An off-centre donor in a parabolic wire

The confinement has ω_x = 0.25 and ω_y = 0.25. In effective atomic units and without spin, H = ½p² + 0.03125(x − 3)² + 0.03125y² − 1/r. Enclose E, the lowest level with even parity under y → −y and even parity under z → −z, in the 3D continuum.

Bounds, including intermediate ones, are rounded outwards (lower ones down, upper ones up). Gaps and percentages come from the printed numbers.

Expanded, H = H₀ − 1/r with H₀ = ½p² + 0.03125ρ² − 0.1875x + 9/32, where ρ² = x² + y². Its normal modes have Ω = 0.25 along x; Ω = 0.25 along y, and motion along z is free. So its spectrum in the sector starts at E₀ = 0.25.

Dropping the harmonic terms leaves the Coulomb level n = 1, so E ≥ −1/2. Giving 0.47p² to the attraction puts its level n = 1 at −0.5/0.94. Then H₀ − 0.47p² starts at 0.25·√0.06 ≥ 0.0612. Together, E ≥ −0.4708. From above, the trial function e^(−λr) with nℓ, abs(m) = 1s, 0 has ⟨H⟩ = 0.5λ² − λ + 9/32 + 0.0625/λ², and λ = 1.1 gives E ≤ −0.1620.

To prove E ≥ ε, show that H − ε has no negative eigenvalue. For a share t of the kinetic energy, write H − ε = [t(p² + λ²)/2 − 1/r] + W. The bracket is diagonal in the Sturmians, which are Coulomb functions with the common exponent λ and ⟨1/r⟩ = 1. Its entries are tλn − 1, with n = radial nodes + ℓ + 1, so only the first few are negative. If W ≥ 0, then W ≥ WP(PWP)⁻¹PW for any projector P (Aronszajn), and with P on a few Sturmians that leaves a finite matrix. For one function φ, with w = ⟨s, Wφ⟩ on each Sturmian s, the determinant changes sign, so that one negative eigenvalue is lifted, if ⟨φ, Wφ⟩ + Σw²/(tλn − 1) < 0. Sturmians left out of a table have w = 0.

Take t = 0.57, λ = 1.2 and ε = −0.259. Then H₀ − 0.285p² starts at 0.25·√0.43 ≥ 0.16393. That is at least ε + tλ²/2 = 0.1514, so W ≥ 0. For the single Sturmian φ with nℓ, abs(m) = 1s, 0,
  Wφ = [0.516/r − 0.17975 + 0.03125ρ² − 0.1875x]φ.
The table has each operator's element between s and φ at λ = 1. By scaling, w is their sum with the weights −0.17975/1.2 ≈ −0.14979, 0.03125/1.2³ ≈ 0.018084 and −0.1875/1.2² ≈ −0.13021, plus 0.516 for s = φ.
s (nℓ, abs(m)) | overlap | ρ² | x | w | tλn − 1 | w²/(tλn − 1)
1s, 0 | 1 | 2 | 0 | 0.4024 | −0.316 | −0.5124
2s, 0 | −√2/2 | −3√2 | 0 | 0.02919 | 0.368 | 0.0023
2p, 1 | 0 | 0 | −√2 | 0.1841 | 0.368 | 0.09210
3s, 0 | 0 | 2√3 | 0 | 0.06264 | 1.052 | 0.0037
3p, 1 | 0 | 0 | √2/2 | −0.09207 | 1.052 | 0.008058
3d, 0 | 0 | −√6 | 0 | −0.04430 | 1.052 | 0.0019
4s, 0 | 0 | −1 | 0 | −0.01808 | 1.736 | 1.9e-4
4d, 0 | 0 | 1 | 0 | 0.01808 | 1.736 | 1.9e-4
The last column and ⟨φ, Wφ⟩ = 0.4024 add up to −0.0016 < 0. That lifts the bracket's only negative entry, so E ≥ −0.259.

A mixture φ = Σ c·s does better, at t = 0.7, λ = 1 and ε = −0.22. Then H₀ − 0.35p² starts at 0.25·√0.3 ≥ 0.13693. That covers ε + tλ²/2 = 0.13. With ⟨X⟩ for ⟨s, Xφ⟩ at λ = 1,
  w = ⟨s, Wφ⟩ = 0.3·n·c + 0.00125⟨1⟩ + 0.03125⟨ρ²⟩ − 0.1875⟨x⟩.
s (nℓ, abs(m)) | c | ⟨1⟩ | ⟨ρ²⟩ | ⟨x⟩ | w | tλn − 1 | w²/(tλn − 1)
1s, 0 | 20 | 19.29 | 35.76 | 4.243 | 6.346 | −0.3 | −134.2
2s, 0 | 1 | −12.142 | −70.853 | −9.0000 | 0.05817 | 0.4 | 0.0085
2p, 1 | −3 | −6.000 | −36.00 | −25.28 | 1.808 | 0.4 | 8.172
3s, 0 | 0 | −1.2247 | 49.686 | 7.3485 | 0.1733 | 1.1 | 0.027
3p, 1 | 0 | 3.0000 | 54.000 | 10.142 | −0.2104 | 1.1 | 0.040
3d, 2 | 0 | 0 | 0 | 9.000 | −1.688 | 1.1 | 2.590
3d, 0 | 0 | 0 | −40.33 | −5.196 | −0.2861 | 1.1 | 0.074
4s, 0 | 0 | 0 | −7.272 | −2.121 | 0.1704 | 1.8 | 0.016
4p, 1 | 0 | 0 | −34.15 | 1.581 | −1.364 | 1.8 | 1.0
4d, 2 | 0 | 0 | 0 | −3.674 | 0.6889 | 1.8 | 0.26
4d, 0 | 0 | 0 | 11.5147 | 2.12132 | −0.03791 | 1.8 | 8.0e-4
4f, 1 | 0 | 0 | 18.59 | 0 | 0.5809 | 1.8 | 0.19
5s, 0 | 0 | 0 | −3.1623 | 0 | −0.09882 | 2.5 | 0.0039
5p, 1 | 0 | 0 | 8.050 | 0 | 0.2516 | 2.5 | 0.025
5d, 0 | 0 | 0 | 2.6458 | 0 | 0.08268 | 2.5 | 0.0027
5f, 1 | 0 | 0 | −6.573 | 0 | −0.2054 | 2.5 | 0.017
Here Σ cw = 121.6 and the last column sums to −121.8. Their total is negative, so E ≥ −0.22.

Now P takes all Sturmians with n ≤ N. The upper bound is Rayleigh–Ritz's in the same shells, with its own λ, and both are checked in interval arithmetic.
N | functions | λ | t | lower | upper | gap/binding | seconds, given λ
1 | 1 | 1.2 | 0.57 | −0.258 | −0.162 | 0.21 | 0.01
2 | 3 | 1 | 0.7 | −0.2195 | −0.2083 | 0.024 | 0.01
3 | 7 | 1 | 0.7 | −0.2163 | −0.2131 | 0.0069 | 0.01
5 | 22 | 1.2 | 0.53 | −0.214811 | −0.214667 | 3.1e-4 | 0.02
7 | 50 | 1.2 | 0.53 | −0.2147451 | −0.2147349 | 2.2e-5 | 0.02
10 | 125 | 1.5 | 0.36 | −0.21473944 | −0.21473921 | 4.9e-7 | 0.06
The binding energy obeys 0.46473921 ≤ E₀ − E ≤ 0.46473944, and relative gaps use its lower end. The earlier lower bounds fall short of the best upper one by 61% (free atom), 55% (shared kinetic energy), 9.5% (one-function projection) and 1.1% (mixture).

Perturbation theory from −1/2 adds 0.34375 at first order, and −0.01400 (ℓ = 0), −81/1024 (ℓ = 1) and −5/1536 (ℓ = 2) at second order. Its total, −0.2526, is below the best lower bound by 8.1% of the binding energy.

Keeping only the lowest angular momenta, at N = 7 and the same λ, with t searched afresh:
max ℓ | its weight in ψ at N = 10 (uncertified) | lower | upper
0 | 0.9043 | −0.247 | −0.164
1 | 0.0889 | −0.2168 | −0.2097
2 | 0.0059 | −0.21502 | −0.21399
3 | 7.7e-4 | −0.214786 | −0.21460
4 | 1.1e-4 | −0.214751 | −0.214716

The best Ritz function's moments (uncertified), with the first trial's in brackets, are ⟨1/r⟩ ≈ 0.944 (1.10), ⟨x²⟩ ≈ 1.56 (0.826), ⟨y²⟩ ≈ 0.877 (0.826), ⟨z²⟩ ≈ 1.13 (0.826) and ⟨x⟩ ≈ 0.628 (0).

Other levels, bounded the same way:
sector | level | lower | upper | level − E ≥ | ≤
even in y, odd in z | 1 | 0.09453 | 0.09463 | 0.30926 | 0.30937
odd in y, even in z | 1 | 0.25393 | 0.25395 | 0.46866 | 0.46869
odd in y, odd in z | 1 | 0.36578 | 0.36636 | 0.58051 | 0.58110

Varying a factor on the confining frequencies:
factor | E₀ | binding at least | at most
0.3 | 0.075 | 0.54476 | 0.54478
0.7 | 0.175 | 0.52300 | 0.52301
1 | 0.25 | 0.46473 | 0.46474
1.4 | 0.35 | 0.37220 | 0.37221